Magnetization curves of an Ising model on the pyrochlore lattice, with J₁, J₂, J₃, J₃′ and J₅

The infinite pyrochlore lattice has sites (0,0,0), (1,1,0), (1,0,1), (0,1,1), repeated with periods (2,2,0), (2,0,2) and (0,2,2), with metric R² = x² + y² + z². Each site has a spin σ = ±1, and H = Σ J σᵢσⱼ, counting each pair once, with couplings labelled by symmetry class.

class | R² | example | pairs per site
1 | 2 | (0,0,0) to (1,1,0) | 3
2 | 6 | (0,0,0) to (2,−1,1) | 6
3 | 8 | (0,0,0) to (−2,2,0), no site at its midpoint | 3
3′ | 8 | (0,0,0) to (2,2,0), a site at its midpoint | 3
5 | 14 | (0,0,0) to (3,2,1) | 12

Bound the least energy per site E₀ at each magnetization M from 0 to 1, for (J₁, J₂, J₃, J₃′, J₅) = (20, 9, 3, −8, 3), (−6, 2, 1, 2, 1), (3, 1, 1, 1, −1) and (8, 2, −1, 2, 1).

With spatial averages M = ⟨σ⟩ and C = ⟨σᵢσⱼ⟩, the energy per site is E = 3J₁C₁ + 6J₂C₂ + 3J₃C₃ + 3J₃′C₃′ + 12J₅C₅. An inequality that holds in every state of a small cluster can be averaged over all the cluster's symmetry images. That makes it a linear constraint on these moments in any configuration, periodic or not. Below, a, b, c, … are the values on a cluster's sites, in order, and brackets give the classes of their pairs. Coexisting domains of two structures attain the chord between their points (M, E). Kanamori's method proves a chord to be E₀ by writing E minus the chord as a sum of nonnegative terms.

For (20, 9, 3, −8, 3), E = 60C₁ + 54C₂ + 9C₃ − 24C₃′ + 36C₅. A search of periodic cells suggests these structures, with moments (M, C₁, C₂, C₃, C₃′, C₅):
I: σ = −1 only where z ≡ 1 mod 2 (4-site cell); (0, −1/3, −1/3, 1, 1, −1/3); E = −65
II: σ = −1 only where x + y − z ≡ 2 mod 4 (4-site cell); (1/2, 0, 0, 1, 1, 0); E = −15
III: σ = +1 everywhere; (1, 1, 1, 1, 1, 1); E = 135

On the equilateral triangle a (0,0,0), b (2,2,0), c (2,0,2) [bc in class 3; ab, ac in 3′], ⟨(b+c−a)²⟩ = 3 + 2C₃ − 4C₃′ ≥ 1, as the sum is odd, so L₁ = 1 + C₃ − 2C₃′ ≥ 0.
On the tetrahedron a (−1,−1,0), b (0,0,0), c (1,0,1), d (0,1,1) [ab, bc, bd, cd in 1; ac, ad in 2], ⟨(a+b+c+d−1)²⟩ = 5 − 8M + 8C₁ + 4C₂ ≥ 1, so L₂ = 1 − 2M + 2C₁ + C₂ ≥ 0.
On the tetrahedron a (3,3,0), b (1,0,1), c (0,1,1), d (2,0,2) [bc, bd in 1; cd in 2; ab, ac, ad in 5], ⟨(a+b+c+d−1)²⟩ = 5 − 8M + 4C₁ + 2C₂ + 6C₅ ≥ 1, so L₃ = 2 − 4M + 2C₁ + C₂ + 3C₅ ≥ 0.
On the tetrahedron a (2,1,−1), b (−1,−1,0), c (0,0,0), d (1,0,1) [bc, cd in 1; ac, ad, bd in 2; ab in 5], ⟨(a+b+c+d−1)²⟩ = 5 − 8M + 4C₁ + 6C₂ + 2C₅ ≥ 1, so L₄ = 2 − 4M + 2C₁ + 3C₂ + C₅ ≥ 0.
Chord I–II is exact, as E − (100M − 65) = 9L₁ + 10L₂ + 8L₃ + 12L₄ + 6(1 − C₃′) ≥ 0.
On (0,0,0), (3,2,1) [in class 5], L₅ = ⟨(1−a)(1−b)⟩ = 1 − 2M + C₅ ≥ 0.
On (0,0,0), (2,−1,1) [in class 2], L₆ = ⟨(1−a)(1−b)⟩ = 1 − 2M + C₂ ≥ 0.
On (0,0,0), (1,1,0) [in class 1], L₇ = ⟨(1−a)(1−b)⟩ = 1 − 2M + C₁ ≥ 0.
Chord II–III is exact, as E − (300M − 165) = 9L₁ + 36L₅ + 54L₆ + 60L₇ + 6(1 − C₃′) ≥ 0.

So in a field, with energy E − hM, M = 0 for 0 < h < 100, M = 1/2 for 100 < h < 300 and M = 1 for h > 300. A linear program at fixed M also bounds E₀, starting from the range that the one-site moment leaves each term alone (Fréchet's inequalities). The table gives its bound at the M of I and II as larger clusters are admitted, and the worst gap there, relative to the 65 by which I beats a random arrangement with the same M, which has E = 0.

M | 0 | 1/2 | gap
each term alone (Fréchet) | −183 | −24 | 182%
plus L on ≤ 3 sites | −165 | −15 | 154%
plus L on ≤ 4 sites | −65 | −15 | 0

For (−6, 2, 1, 2, 1), E = −18C₁ + 12C₂ + 3C₃ + 6C₃′ + 12C₅. The candidates are:
IV: σ = −1 only where y ≡ 0, 3 mod 4 (8-site cell); (0, 1/3, −1/3, −1/3, −1/3, −1/3); E = −17
V: σ = −1 only at (0,0,0), (3,3,0), (3,0,3), (0,3,3), with periods (4,0,0), (0,4,0), (0,0,4) (16-site cell); (1/2, 1/2, 0, 0, 0, 0); E = −9
III: M = 1, E = 15

On (0,0,0), (1,1,0), (2,2,0) [ab, bc in 1; ac in 3′], (a−b+c)² ≥ 1 gives L₈ = 1 − 2C₁ + C₃′ ≥ 0.
On (−1,−1,0), (0,0,0), (1,0,1) [ab, bc in 1; ac in 2], (a−b+c)² ≥ 1 gives L₉ = 1 − 2C₁ + C₂ ≥ 0.
On (0,0,0), (−2,2,0), (−2,0,2) [all pairs in class 3], (a+b+c)² ≥ 1 gives L₁₀ = 1 + 3C₃ ≥ 0.
On the tetrahedron a (0,0,0), b (2,3,1), c (3,1,2), d (1,2,3) [bc, bd, cd in 2; ab, ac, ad in 5], ⟨(a+b+c+d−1)²⟩ = 5 − 8M + 6C₂ + 6C₅ ≥ 1, so L₁₁ = 2 − 4M + 3C₂ + 3C₅ ≥ 0.
On (4,−1,−1), (0,0,0), (1,1,0) [bc in 1; ac in 5; ab in a further class 7, with R² = 18], (a−b+c)² ≥ 1 gives 1 − C₁ + C₅ − C₇ ≥ 0. On the tetrahedron a (0,−1,−1), b (4,0,0), c (2,2,0), d (2,0,2) [bc, bd, cd in 3; ac, ad in 5; ab in 7], ⟨(a+b+c+d−1)²⟩ = 5 − 8M + 6C₃ + 4C₅ + 2C₇ ≥ 1, so 2 − 4M + 3C₃ + 2C₅ + C₇ ≥ 0. Adding these two cancels C₇ and leaves L₁₂ = 3 − 4M − C₁ + 3C₃ + 3C₅ ≥ 0.
Chord IV–V is not proved: E − (16M − 123/7) = 6L₈ + (18/7)L₉ + (1/7)L₁₀ + (22/7)L₁₁ + (6/7)L₁₂ ≥ 0 falls 4/7 short.
On (0,0,0), (−2,2,0) [in class 3], L₁₃ = ⟨(1−a)(1−b)⟩ = 1 − 2M + C₃ ≥ 0.
Chord V–III is exact, as E − (48M − 33) = 12L₅ + 9L₆ + 6L₈ + 3L₉ + 3L₁₃ ≥ 0.
So M = 1 for h > 48. This leaves out the structures next to an unproved chord. At M = 0 the linear program's bound, with Fréchet's inequalities always kept, drops from −123/7 to −76/3 without L₈, −19 without L₉, −125/7 without L₁₀, −113/5 without L₁₁ and −19 without L₁₂. No other single L matters there.

For (3, 1, 1, 1, −1), E = 9C₁ + 6C₂ + 3C₃ + 3C₃′ − 12C₅. The candidates are:
VI: σ = −1 only where 2x + y ≡ 0, 1 mod 4 (8-site cell); (0, −1/3, 1/3, −1/3, −1/3, 1/3); E = −7
VII: σ = −1 only at (0,0,0), (3,2,1), (1,3,2), (2,1,3), with periods (4,0,0), (0,4,0), (0,0,4) (16-site cell); (1/2, 0, 1/2, 0, 0, 1/2); E = −3
III: M = 1, E = 9

On the octahedron a (2,1,−1), b (1,2,−1), c (0,0,0), d (2,2,0), e (1,0,1), f (0,1,1), add these lines, whose means follow the arrows:
  −(a + b + c + d + e + f) → −6M
  ab + ad + bd + ce + cf + ef → 6C₁
  ac + ae + bc + bf + de + df → 6C₂
  af + be + cd → 3C₃′
Over 2⁶ states the least sum is −3, so L₁₄ = 1 − 2M + 2C₁ + 2C₂ + C₃′ ≥ 0.
On a (2,1,−1), b (1,2,−1), c (0,0,0), d (1,1,0), e (2,2,0), f (1,0,1), g (0,1,1), add:
  −2(a + b + c + d + e + f + g) → −14M
  ab + ad + ae + bd + be + cd + cf + cg + de + df + dg + fg → 12C₁
  ac + af + bc + bg + ef + eg → 6C₂
  ag + bf + ce → 3C₃′
Over 2⁷ states the least sum is −5, so L₁₅ = 5 − 14M + 12C₁ + 6C₂ + 3C₃′ ≥ 0.
On a (1,1,0), b (2,2,0), c (1,0,1), d (3,2,1), e (2,0,2), f (3,1,2), g (0,3,3), add:
  2g − (a + b + c + d + e + f) → −4M
  ab + ac + bd + ce + df + ef → 6C₁
  ad + ae + bc + bf + cf + de → 6C₂
  af + be + cd → 3C₃
  −2(ag + bg + cg + dg + eg + fg) → −12C₅
Over 2⁷ states the least sum is −5, so L₁₆ = 5 − 4M + 6C₁ + 6C₂ + 3C₃ − 12C₅ ≥ 0.
On a (4,−1,−1), b (0,0,0), c (1,1,0), d (2,2,0), e (1,0,1), f (3,2,1), g (2,0,2), k (3,1,2), add:
  2a − 2(b + c + d + e + g) → −8M
  2(bc + be + cd + ce + eg) → 10C₁
  2(cg + de) → 4C₂
  2dg → 2C₃
  2(bd + bg) → 4C₃′
  −(af + ak + bf + bk) − 2(ac + ad + ae + ag) → −12C₅
Over 2⁸ states the least sum is −8, so L₁₇ = 4 − 4M + 5C₁ + 2C₂ + C₃ + 2C₃′ − 6C₅ ≥ 0.
On a (−1,−1,0), b (0,0,0), c (1,1,0), d (2,2,0), e (1,−1,2), f (2,0,2), g (−1,1,2), k (0,2,2), add:
  −(a + d + e + f + g + k) − 3(b + c) → −12M
  2bc → 2C₁
  ae + ag + df + dk + eg + fk → 6C₃
  3(ac + bd) + 2(bf + bk + ce + cg) → 14C₃′
  −(af + ak + de + dg) → −4C₅
Over 2⁸ states the least sum is −10, so L₁₈ = 5 − 6M + C₁ + 3C₃ + 7C₃′ − 2C₅ ≥ 0.
Chord VI–VII is not proved: E − (8M − 37/5) = (3/20)L₁₄ + (1/10)L₁₅ + (3/5)L₁₆ + (3/4)L₁₇ + (3/20)L₁₈ ≥ 0 falls 2/5 short.
On (0,0,0), (2,2,0) [in class 3′], L₁₉ = ⟨(1−a)(1−b)⟩ = 1 − 2M + C₃′ ≥ 0.
On a (1,1,0), b (2,2,0), c (0,1,1), d (2,3,1), e (3,0,3), add:
  2e − 2(a + b + c + d) → −6M
  ab + ac + bd → 3C₁
  ad + bc → 2C₂
  cd → C₃
  −(ae + be + ce + de) → −4C₅
Over 2⁵ states the least sum is −4, so L₂₀ = 4 − 6M + 3C₁ + 2C₂ + C₃ − 4C₅ ≥ 0.
Chord VII–III is exact, as E − (24M − 15) = 3L₁₉ + 3L₂₀ ≥ 0.
So M = 1 for h > 24. This leaves out the structures next to an unproved chord. At M = 0 the linear program's bound drops from −37/5 to −233/31 without L₁₄, −31/3 without L₁₆, −67/7 without L₁₇ and −61/8 without L₁₈. No other single L matters there.

For (8, 2, −1, 2, 1), E = 24C₁ + 12C₂ − 3C₃ + 6C₃′ + 12C₅. The candidates are:
I: M = 0, E = −13
VIII: σ = −1 only at (1,1,0), (1,0,1), (1,4,1), with periods (2,0,2), (0,2,2), (2,2,−4) (8-site cell); (1/4, −1/6, −1/6, 1, 1/2, −1/6); E = −8
II: M = 1/2, E = 3
IX: σ = −1 only where x + y − z ≡ 2 mod 8 (8-site cell); (3/4, 1/2, 1/2, 1, 1/2, 1/2); E = 24
III: M = 1, E = 51

On the regular tetrahedron a (0,0,0), b (1,1,0), c (1,0,1), d (0,1,1) [all pairs in class 1], ⟨(a+b+c+d−1)²⟩ = 5 − 8M + 12C₁ ≥ 1, so L₂₁ = 1 − 2M + 3C₁ ≥ 0.
On (2,−2,0), (0,0,0), (4,1,1) [ab in 3; ac in 5; bc in 7], (a−b+c)² ≥ 1 gives 1 − C₃ + C₅ − C₇ ≥ 0. On the tetrahedron a (0,0,0), b (3,2,1), c (2,3,1), d (1,1,4) [bc in 1; ab, ac, bd, cd in 5; ad in 7], ⟨(a+b+c+d−1)²⟩ = 5 − 8M + 2C₁ + 8C₅ + 2C₇ ≥ 1, so 2 − 4M + C₁ + 4C₅ + C₇ ≥ 0. Adding these two cancels C₇ and leaves L₂₂ = 3 − 4M + C₁ − C₃ + 5C₅ ≥ 0.
On a (0,−1,−1), b (−1,0,−1), c (−1,−1,0), d (0,0,0), e (1,1,0), f (2,2,0), g (1,0,1), k (0,1,1), l (2,0,2), m (0,2,2), add:
  −2(f + l + m) − 6(a + b + c + d + e + g + k) → −48M
  6(ab + ac + ad + bc + bd + cd + de + dg + dk + eg + ek + gk) + 2(ef + gl + km) → 78C₁
  6(ae + ag + be + bk + cg + ck) + 2(el + em + fg + fk + gm + kl) → 48C₂
  −2(fl + fm + lm) → −6C₃
  6(ak + bg + ce) + 2(df + dl + dm) → 24C₃′
  3(af + al + bf + bm + cl + cm) → 18C₅
Over 2¹⁰ states the least sum is −30, so L₂₃ = 5 − 8M + 13C₁ + 8C₂ − C₃ + 4C₃′ + 3C₅ ≥ 0.
Chord I–VIII is exact, as E − (20M − 13) = L₂₁ + (3/2)L₂₂ + (3/2)L₂₃ ≥ 0.
On the sites of L₂₃, add:
  −6(f + l + m) − 18(a + b + c + d + e + g + k) → −144M
  6(ab + ac + ad + bc + bd + cd + de + dg + dk + eg + ek + gk) + 2(ef + gl + km) → 78C₁
  6(ae + ag + be + bk + cg + ck) + 2(el + em + fg + fk + gm + kl) → 48C₂
  −2(fl + fm + lm) → −6C₃
  6(ak + bg + ce) + 2(df + dl + dm) → 24C₃′
  3(af + al + bf + bm + cl + cm) → 18C₅
Over 2¹⁰ states the least sum is −54, so L₂₄ = 9 − 24M + 13C₁ + 8C₂ − C₃ + 4C₃′ + 3C₅ ≥ 0.
Chord VIII–II is exact, as E − (44M − 19) = L₂₁ + (3/2)L₂₂ + (3/2)L₂₄ ≥ 0.
On (2,−2,0), (0,0,0), (1,0,1) [bc in 1; ac in 2; ab in 3], (b+c−a)² ≥ 1 gives L₂₅ = 1 + C₁ − C₂ − C₃ ≥ 0.
On a cluster of 10 sites, optimized weights (not listed), checked on all 2¹⁰ states, give L₂₆ = 17 − 40M + 12C₁ + 9C₂ − C₃ + 4C₃′ + 3C₅ ≥ 0.
Chord II–IX is exact, as E − (84M − 39) = (15/2)L₅ + (9/2)L₇ + (3/2)L₂₅ + (3/2)L₂₆ ≥ 0.
Chord IX–III is exact, as E − (108M − 57) = 12L₅ + 12L₆ + 24L₇ + 6L₁₉ + 3(1 − C₃) ≥ 0.
So M = 0 for 0 < h < 20, M = 1/4 for 20 < h < 44, M = 1/2 for 44 < h < 84, M = 3/4 for 84 < h < 108 and M = 1 for h > 108. At M = 0 the linear program's bound drops from −13 to −1899/139 without L₂₁, −57/4 without L₂₂ and −17 without L₂₃. No other single L matters there.

The searches whose results were kept took 2 s.